Is Seidl's plan optimal for two particles with a Gaussian repulsion?

On a continuous line, the unit cells from x = 0 to 5 have constant densities ρ = A 0.95, B 0.5, C 0.3, D 0.15, E 0.1. Pairs at distance d repel with w = exp(−d²/30.25). V is the least mean repulsion of any plan, a joint distribution of the 2 positions with density ρ.

Bounds on V are rounded outwards (lower ones down, upper ones up), and percentages come from the printed numbers. Numbers after “at least” are rounded down, and those after “within” up, as is the constant κ.

With ∫xρ = 2.95 and ∫x²ρ ≈ 7.27, the mean d² of a pair is at most 2(7.27 − 8.7/2) = 5.84, which would need a fixed centre of mass. As w is falling and convex in d², V ≥ 0.824.

The running totals of ρ are 0.95, 1.45, 1.75, 1.9, 2. Seidl's plan puts particles where they reach t and t + 1, for t uniform in (0, 1), moving linearly through
t | positions | repulsion, at the unrounded positions
0 | 0, 1.1 | 0.961
0.45 | 0.47, 2 | 0.926
0.75 | 0.79, 3 | 0.851
0.9 | 0.95, 4 | 0.735
0.95 | 1, 4.5 | 0.667
1 | 1.1, 5 | 0.605
Integrating over t gives V ≤ 0.8779515. The plan would be optimal if w were convex in d, but w is concave below d ≈ 3.89. The tangent at d = 6.17 stays under w down to 0, and using it on that stretch makes w convex and gives V ≥ 0.7795102. The two differ because neighbours come within 1.10.

A plan on cell centres becomes a continuous one, with the same distances, when all particles slide together across their cells. This one gives V ≤ 0.871:
probability | cells | d | repulsion, rounded
0.4 | AB | 1 | 0.9675
0.3 | AC | 2 | 0.8761
0.15 | AD | 3 | 0.7427
0.1 | AE | 4 | 0.5892
0.05 | BB | 0 | 1.0000

For a lower bound, take any plan and round each coordinate up or down at random, independently and without bias, to a mesh of spacing h. That adds a variance of h²/6 on average, so if w″ ≤ κ the repulsion rises by at most κh²/6 for each pair. Here w″ peaks at d² = 45.375, and κ = 0.0296 suffices. Whatever the plan, each cell's weight goes equally to its ends, giving node occupations m. So for any potential u on the nodes, the rounded plan costs at least the mesh bound, Σmu + min(repulsion − Σu), minimized over all their configurations. For h = 1, with an optimal u rounded:
x = 0, 1, 2, 3, 4, 5: m = 0.475, 0.725, 0.4, 0.225, 0.125, 0.05; u = 0.38, 0.471, 0.439, 0.305, 0.152, 0
Rounded down, Σmu is 0.7852 and the minimum is 0.0571, with particles at 0 and 2.

Finer meshes, with upper bounds from sliding plans across cells of side h (the best of which stands for V in gap/V), give
h | nodes | mesh bound | κh²/6, rounded up | V ≥ | V ≤ | gap/V | time
1 | 6 | 0.842 | 0.005 | 0.837 | 0.871 | 4.0% | 0.01 s
1/2 | 11 | 0.8522 | 0.0013 | 0.8509 | 0.8588 | 0.92% | <0.01 s
1/4 | 21 | 0.85448 | 0.00031 | 0.85417 | 0.85605 | 0.22% | 0.01 s
1/8 | 41 | 0.85503 | 0.00008 | 0.85495 | 0.85545 | 0.058% | 0.02 s
1/16 | 81 | 0.855184 | 0.000020 | 0.855164 | 0.855282 | 0.014% | 0.04 s
1/32 | 161 | 0.8552186 | 0.0000049 | 0.8552137 | 0.8552434 | 0.0035% | 0.07 s

In the finest mesh plan, particles can coincide, and the centre of mass has variance 0.13, against 0.43 in Seidl's. A particle's mean distance to its nearest neighbour, by its cell, is (uncertified)
cell | A | B | C | D | E
Seidl's plan | 1.80 | 1.55 | 1.87 | 2.63 | 3.49
mesh plan | 1.99 | 0.67 | 2.08 | 3.36 | 4.38

The best of these bounds are 0.8552137 ≤ V ≤ 0.8552434, so Seidl's plan is too high by at least 2.6%. Changing the range in w = exp(−d²/s), and taking the better of the mesh h = 1/16 and the bounds from Seidl's plan:
s | V ≥ | V ≤ | Seidl's plan | which is
2.25 | 0.28380 | 0.28413 | 0.28413 | within 0.12%, but not proved optimal
12.25 | 0.7130 | 0.7133 | 0.7384 | too high by at least 3.5%
81 | 0.9392 | 0.9393 | 0.9513 | too high by at least 1.2%
272.25 | 0.980936 | 0.980959 | 0.985084 | too high by at least 0.42%